Random pinning in a harmonic chain of linked triangles: the zero-point energy

Atoms of mass 1 on the infinite chain of linked triangles (each triangle has a base AA and a tip B, and a link joins each base to the next) have one displacement x each. An A site (2/3 of all) has 1 tip bond, 1 base bond and 1 link bond, and a B site has 2 tip bonds. A bond costs ½K(x_i − x_j)², with K = 4 (tip), 4 (base) and 1 (link), and each B site has a tether 2x². Independently, with probability 1/4, each tether has its stiffness multiplied by 4.
Bound the quantum ground-state energy per atom, e, with ħ = 1.

Bounds and ranges, including those in percent, are rounded outwards (lower ends down, upper ends up). Gaps and other percentages come from the printed bounds.

Let ξ = 1 or 4 be the factor on a tether's stiffness, so that ξ_k = ⟨ξᵏ⟩ = 7/4, 19/4, 67/4, 259/4. With D the force-constant matrix in mass-weighted coordinates, e = ½ tr √D per atom. This is 1.471767 to 1.471768 if every ξ = 1, and 1.749962 to 1.749963 if every ξ = 4. It is jointly concave in the ξ's and, as a trace norm, jointly convex in their square roots. By Jensen's inequality, the uniform crystal with ξ = 7/4 gives e ≤ 1.5565, and that with ξ = 25/16 = ⟨√ξ⟩² gives e ≥ 1.5367. Raising one ξ lowers D^(−1/2), and with it the slope of e in any other, so e is also concave in the probability. Two pure domains thus give e ≥ 3/4 × 1.471767 + 1/4 × 1.749962 ≥ 1.5413.

At most μ₀ = 1 mode per atom can have ω > 0. The moments μ_k = tr Dᵏ per atom are sums over closed walks on the atoms. Staying has the weight 9/m on A and (8 + 4ξ)/m on B, and stepping along a bond −K/m. Using one tether j times brings a factor ξ_j:
μ₁ = 26/3 + (4/3)ξ₁ = 11
μ₂ = 108 + (64/3)ξ₁ + (16/3)ξ₂ = 512/3
μ₃ = 4136/3 + 384ξ₁ + 128ξ₂ + (64/3)ξ₃ = 3016
μ₄ = 53072/3 + (18944/3)ξ₁ + (8192/3)ξ₂ + (2048/3)ξ₃ + (256/3)ξ₄ = 58672

Now 2e sums ω over the modes, and μ_k sums ω²ᵏ. By Hölder's inequality, e ≤ ½√(μ₀μ₁) ≤ 1.6584 and e ≥ ½√(μ₁³/μ₂) ≥ 1.3963. Polynomials that are nonnegative for ω ≥ 0 and have no odd power beyond ω, summed over the modes, do better:
(ω − 2)²(ω − 4)²(ω² + 12ω + 44) = ω⁶ − 48ω⁴ + 1200ω² − 3456ω + 2816 ≥ 0, so 6912e ≤ 2816μ₀ + 1200μ₁ − 48μ₂ + μ₃, or e ≤ 1.5683.
ω(ω − 3)²(ω − 5)²(79ω³ + 1264ω² + 7201ω + 15360) = 79ω⁸ − 5597ω⁶ + 145549ω⁴ − 2066175ω² + 3456000ω ≥ 0, so 6912000e ≥ 2066175μ₁ − 145549μ₂ + 5597μ₃ − 79μ₄, or e ≥ 1.4660.

Such polynomials with n double roots need the moments up to μ_2n, and the best roots are Gauss nodes. The moments are exact, from an expansion in the fluctuations of ξ with the listed number of terms.
n | μ_2n/μ_(2n−1) | terms | e ≥ | e ≤ | gap/upper bound | seconds from n − 1 to n
2 | 19.5 | 16 | 1.471 | 1.565 | 6.0% | 0.001
3 | 22.6 | 28 | 1.5290 | 1.5434 | 0.93% | 0.001
4 | 24.4 | 44 | 1.5370 | 1.5421 | 0.33% | 0.002
5 | 25.2 | 68 | 1.54058 | 1.54143 | 0.055% | 0.001
6 | 25.4 | 100 | 1.54103 | 1.54140 | 0.024% | 0.002
8 | 25.5 | 209 | 1.541346 | 1.541371 | 0.0016% | 0.002
10 | 25.6 | 403 | 1.541366 | 1.541369 | 0.00019% | 0.003
In all, 1.541366 ≤ e ≤ 1.541369.

The random mixture lies 0.003% to 0.004% above two pure domains. At other probabilities, with n = 15:
probability | μ₁ | μ₂ | e ≥ | e ≤ | excess over domains
0.1 | 10.4 | 2236/15 | 1.499612 | 1.499613 | 0.001% to 0.002%
0.5 | 12 | 620/3 | 1.610934 | 1.610935 | 0.004% to 0.005%
0.75 | 13 | 728/3 | 1.680465 | 1.680466 | 0.003% to 0.004%
0.9 | 13.6 | 3964/15 | 1.722168 | 1.722169 | 0.001% to 0.002%